Bazley's bounds for two particles on a 3-sphere, with Lorentzian repulsion

Two spin-½ fermions on the surface of a 3-sphere in ℝ⁴ have H = −½(∇₁² + ∇₂²) + V, with V = 1/(1 + r²) along the chord r, for unit radius. E is the lowest level of symmetry ¹P°, whose states are functions of r times z₁ + z₂.

Bounds are rounded outwards (lower ones down, upper ones up). Gaps come from the printed numbers.

Write the state as f(r) times the free state with orbital momenta 0 and 1. On f, H = 3/2 + K + V, and means ⟨…⟩ have the weight r²(4 − r²)^(3/2) on [0, 2]. Here Krᵏ = ¼k(k + 6) rᵏ − k(k + 1) rᵏ⁻², so Kr² = −6 + 4r² and Kr⁴ = −20r² + 10r⁴. ⟨Krᵏ⟩ = 0 gives ⟨r²⟩ = 3/2, ⟨r⁴⟩ = 3, ⟨r⁶⟩ = 7, ⟨r⁸⟩ = 18 and ⟨r¹⁰⟩ = 99/2.

K has eigenfunctions f₀ = 1, f₁ = 1 − (2/3)r² and f₂ = 1 − (5/3)r² + (1/2)r⁴, at 0, 4 and 10, and ⟨f₁²⟩ = ⟨1 − (4/3)r² + (4/9)r⁴⟩ = 1 − 2 + 4/3 = 1/3 and ⟨f₂²⟩ = ⟨1 − (10/3)r² + (34/9)r⁴ − (5/3)r⁶ + (1/4)r⁸⟩ = 1 − 5 + 34/3 − 35/3 + 9/2 = 1/6. If P projects on the first n, Schwarz's inequality gives Bazley's V ≥ P(PV⁻¹P)⁻¹P. K plus this smaller operator is an n × n matrix with all other levels untouched, so its levels are lower bounds. V⁻¹ = 1 + r² needs
⟨f₀|1 + r²|f₀⟩ = ⟨1 + r²⟩ = 1 + 3/2 = 5/2
⟨f₀|1 + r²|f₁⟩ = ⟨1 + (1/3)r² − (2/3)r⁴⟩ = 1 + 1/2 − 2 = −1/2
⟨f₁|1 + r²|f₁⟩ = ⟨1 − (1/3)r² − (8/9)r⁴ + (4/9)r⁶⟩ = 1 − 1/2 − 8/3 + 28/9 = 17/18
⟨f₀|1 + r²|f₂⟩ = ⟨1 − (2/3)r² − (7/6)r⁴ + (1/2)r⁶⟩ = 1 − 1 − 7/2 + 7/2 = 0
⟨f₁|1 + r²|f₂⟩ = ⟨1 − (4/3)r² − (13/18)r⁴ + (23/18)r⁶ − (1/3)r⁸⟩ = 1 − 2 − 13/6 + 161/18 − 6 = −2/9
⟨f₂|1 + r²|f₂⟩ = ⟨1 − (7/3)r² + (4/9)r⁴ + (19/9)r⁶ − (17/12)r⁸ + (1/4)r¹⁰⟩ = 35/72.
Normalized, V⁻¹ ≈ [[2.500, −0.8660, 0], [−0.8660, 2.833, −0.9428], [0, −0.9428, 2.917]], which is inverted before rounding.
n = 1 gives the level 1/(5/2) ≈ 0.400 < 4, so E − 3/2 ≥ 0.400.
For n = 2, inverting and adding K gives [[0.4474, 0.1367], [0.1367, 4.3947]], with lowest eigenvalue 2.42105 − √(1.97365² + 0.1367²) ≈ 0.443 < 10, so E − 3/2 ≥ 0.442.
For n = 3, inverting and adding K gives [[0.454, 0.155, 0.050], [0.155, 4.449, 0.145], [0.050, 0.145, 10.390]], with lowest eigenvalue 0.448 < 18, so E − 3/2 ≥ 0.447.

Rayleigh–Ritz in the same functions gives upper bounds. Here are the bounds on E − 3/2, with gaps relative to V's shift of this level, about 0.448.
n | lower | upper | gap
1 | 0.400 | 0.455 | 12%
2 | 0.4426 | 0.4487 | 1.4%
4 | 0.44825 | 0.44836 | 0.025%
8 | 0.448356883 | 0.448356926 | 9.6×10⁻⁶%
16 | 0.44835692488 | 0.44835692489 | 2.2×10⁻⁹%
Altogether 1.94835692488 ≤ E ≤ 1.94835692489.